Is there a gap in a qutrit chain with the moves 01 ↔ 10 and 02 ↔ 20?

Each site of an infinite chain has the states |0⟩, |1⟩, |2⟩, and H = Σhᵢ, where hᵢ acts on 2 consecutive sites as P₁ + P₂ + P₃, with orthogonal projectors on
P₁: |01⟩ + 3|10⟩
P₂: |02⟩ − 2|20⟩
P₃: |12⟩
Bound Δ, the infimum of the positive spectrum over all finite defects and domain walls between zero-energy states.

All bounds are rounded outwards (lower ones down, upper ones up). The percentage after “at least” comes from the printed bounds, and is rounded down.

The moves conserve the counts N(1) and N(2). Up to period 3, the repeating patterns on which no term acts are 0, 1 and 2.

Upper bounds. H maps a finite defect in such patterns only to other shapes and positions of it, and any positive level among these is at least Δ (z is the Bloch phase per step, tried at ±1). A search of hundreds of defects for low levels gave these examples:
- …000 1 000… only hops, in steps of 1. On it 10H = 10 + 3z + 3z⁻¹. At z = −1 this is 2/5.
- …000 2 000… only hops, in steps of 1. On it 5H = 5 − 2z − 2z⁻¹. At z = 1 this is 1/5.

On 3 sites, h₁+h₂ splits the strings on which it acts into connected classes:
001 010 100 (and 1 more with this spectrum): [[1,3,0], [3,10,3], [0,3,9]]/10, eigenvalues 0, 7/10, 13/10
002 020 200 (and 1 more with this spectrum): [[1,−2,0], [−2,5,−2], [0,−2,4]]/5, eigenvalues 0, 3/5, 7/5
012 102 120: [[11,3,0], [3,11,−4], [0,−4,18]]/10, characteristic polynomial (x − 2)(25x² − 50x + 23), eigenvalues (5 − √2)/5, (5 + √2)/5, 2
021 201 210: [[2,−4,0], [−4,9,3], [0,3,9]]/10, characteristic polynomial x(25x² − 50x + 23), eigenvalues 0, (5 − √2)/5, (5 + √2)/5
112 (and 3 more with this spectrum): 1

Lower bounds. Let εₘ be the least nonzero level of m consecutive terms with open ends. Terms more than 1 apart commute, so their products are ≥ 0, and ‖h‖ ≤ 1. Squaring the block and adding its translates, as Knabe did, then gives Δ ≥ (mεₘ − 1)/(m − 1). A semidefinite program also finds a γ for which H² − γH splits into positive m-term pieces and positive distant products, so Δ ≥ γ.
m | largest matrix | εₘ ≥ | in the class of | Knabe | unknowns in the program | γ | seconds
2 | 3 | 3/5 | 002 | 1/5 | 3 | 0.200000 | 0.04
3 | 6 | 0.4343 | 0002 | 0.151 | – | not run | 0.01
4 | 10 | 0.3527 | 00002 | 0.136 | – | not run | 0.02
5 | 20 | 0.3071 | 000002 | 0.133 | – | not run | 0.05
6 | 35 | 0.2792 | 0000002 | 0.135 | – | not run | 0.1
7 | 70 | 0.2608 | 00000002 | 0.1376 | – | not run | 0.3

A short certificate, checked exactly, is M = {h₁,h₂} + ΣᵢΣ_P aᵢ(P) Pᵢ ≥ 0, where h = ΣP:
projector | a₁, a₂ | 1 − Σa
P₁, P₃ | 1/2, 3/10 | 1/5
P₂ | 2/5, 2/5 | 1/5
The anticommutators have total weight 1 at distance 1, as in H², and farther terms commute and have products ≥ 0. So the translates of M add up to at most H² − (1/5)H, and Δ ≥ 1/5. On each class of connected states on which a term acts, M is
001 010 100 (and 1 more with this spectrum): [[3,12,9], [12,50,42], [9,42,45]]/100, characteristic polynomial x(5000x² − 4900x + 273), eigenvalues 0, 0.0593, 0.921
002 020 200 (and 1 more with this spectrum): [[2,−6,4], [−6,18,−12], [4,−12,8]]/25, eigenvalues 0 (×2), 28/25
012 102 120: [[55,51,−12], [51,89,−92], [−12,−92,242]]/100, eigenvalues 0.0736, 0.889, 2.90
021 201 210: [[8,−20,−12], [−20,51,33], [−12,33,27]]/100, characteristic polynomial x(1250x² − 1075x + 46), eigenvalues 0, 0.0452, 0.815
112 (and 1 more with this spectrum): 3/10
121 (and 1 more with this spectrum): 1/2

The certificate meets the last defect's level, so Δ = 1/5 exactly. The level ε₇ exceeds Δ by at least 30%.